Critical couplings of the well e^(−r³) in four dimensions, from Birman–Schwinger traces

In the continuum in four dimensions, H = −∇² − g v(r) (ħ = 1, mass ½), with v(r) = e^(−r³). Bound states with ℓ = 0 appear at couplings g₁ < g₂ < …. Bound the first two from the sums Tₙ = Σⱼ gⱼ⁻ⁿ, then repeat for ℓ = 1 and for ℓ = 2.

Bounds are rounded outwards (lower ones down, upper ones up). Percentages come from the printed numbers.

At zero energy the radial function is f, with f″ + 3f′/r = −g v f and f(0) = 1. It decays when the Jost function D(g) = f(∞) vanishes. Expanding f = Σ(−g)ⁿfₙ gives f₀ = 1 and fₙ₊₁(r) = ∫₀^r s v(s) [1 − (s/r)²] fₙ(s) ds/2, and these nested integrals were enclosed with piecewise Taylor polynomials in 0.3 s. With D = Σ(−g)ⁿdₙ:

d₁ = ∫ r v dr/2 ≈ 0.2256863
d₂ ≈ 0.01475092, d₃ ≈ 0.0004535139, d₄ ≈ 8.085597×10⁻⁶, d₅ ≈ 9.403806×10⁻⁸, d₆ ≈ 7.695319×10⁻¹⁰

Decimals are shown rounded, and later steps use unrounded values. D is the determinant Π(1 − g/gⱼ) of a positive kernel, so T₁ = d₁, T₂ = d₁T₁ − 2d₂, and so on by Newton's identities:

T₂ ≈ 0.05093432 − 0.02950185 ≈ 0.02143247
T₃ ≈ 0.004837015 − 0.003329082 + 0.001360542 ≈ 0.002868475
T₄ ≈ 0.00064737567 − 0.00031614872 + 0.00010235187 − 0.00003234239 ≈ 0.0004012364
T₅ ≈ 0.00005660622, T₆ ≈ 8.000847×10⁻⁶

Positivity means Tₙ^(−1/n) < g₁ < Tₙ₋₁/Tₙ. By Bonferroni's inequalities, the first zero of D cut off at order n is a lower bound for odd n and an upper one for even n. A validated node count gives 7.0711388 < g₁ < 7.0711389, and brackets give each printed bound's relative error, from the middle of that interval.

n | Tₙ^(−1/n) | Tₙ₋₁/Tₙ | zero at order n
1 | 4.43 (37%) | none | 4.43 (37%)
2 | 6.83 (3.4%) | 10.54 (49%) | none
3 | 7.038 (0.47%) | 7.48 (5.8%) | 6.85 (3.1%)
4 | 7.0656 (0.078%) | 7.150 (1.1%) | 7.093 (0.31%)
5 | 7.0701 (0.015%) | 7.089 (0.25%) | 7.0699 (0.018%)
6 | 7.07094 (0.0028%) | 7.0751 (0.056%) | 7.071193 (0.00077%)

Four traces also define a 2×2 Ritz problem, (T₁ − gT₂)(T₃ − gT₄) = (T₂ − gT₃)², or g² − 78.29836g + 506.3460 = 0. Its roots G₁ ≈ 7.1131 and G₂ ≈ 71.185 give g₁ ≤ 7.114, 1.8 times closer than T₃/T₄, and g₂ ≤ 71.2. Taking G₂⁻⁴ ≈ 3.89×10⁻⁸ out of T₄ raises that trace's bound from 7.06561 to g₁ ≥ 7.06578, which removes 3.1% of its error. Taking G₁⁻² ≈ 0.019764 out of T₂ gives g₂ ≥ 24.4, which is 19% below the node count's g₂ ≈ 30.196.

For ℓ = 1, the kernel is [1 − (s/r)⁴]/4:
d₁ = ∫ r v dr/4 ≈ 0.1128432
d₂ ≈ 0.004740803, d₃ ≈ 0.0001055091, d₄ ≈ 1.459282×10⁻⁶
T₂ ≈ 0.012733579 − 0.009481606 ≈ 0.003251973
T₃ ≈ 0.0003669629 − 0.0005349672 + 0.0003165273 ≈ 0.0001485230
T₄ ≈ 0.000016759799 − 0.000015416963 + 0.000011905979 − 5.837130×10⁻⁶ ≈ 7.411685×10⁻⁶
Then g² − 172.9189g + 3026.363 = 0, so 19.166 ≤ g₁ ≤ 19.76 and, from T₂, 38.0 ≤ g₂ ≤ 154.

For ℓ = 2, the kernel is [1 − (s/r)⁶]/6:
d₁ = ∫ r v dr/6 ≈ 0.07522877
d₂ ≈ 0.002318051, d₃ ≈ 0.00004020907, d₄ ≈ 4.519140×10⁻⁷
T₂ ≈ 0.005659368 − 0.004636101 ≈ 0.001023267
T₃ ≈ 0.00007697915 − 0.00017438410 + 0.00012062722 ≈ 0.00002322227
T₄ ≈ 1.74698273×10⁻⁶ − 2.37198555×10⁻⁶ + 3.02487924×10⁻⁶ − 1.80765583×10⁻⁶ ≈ 5.922206×10⁻⁷
Then g² − 311.5628g + 10489.21 = 0, so 36.05 ≤ g₁ ≤ 38.4 and, from T₃, 56.4 ≤ g₂ ≤ 274.

In these two cases node counts give g₁ ≈ 19.267 and 36.538, and g₂ ≈ 51.507 and 77.784, so g₂/g₁ goes from 4.27 to 2.67 and 2.13. Bargmann's 1/T₁ now falls short of g₁ by 54% and 64%, and T₂^(−1/2) by 9.0% and 14%. These intervals don't order the second ℓ = 0 level and the first ℓ = 2 level, which the node count puts at g ≈ 30.196 and 36.538.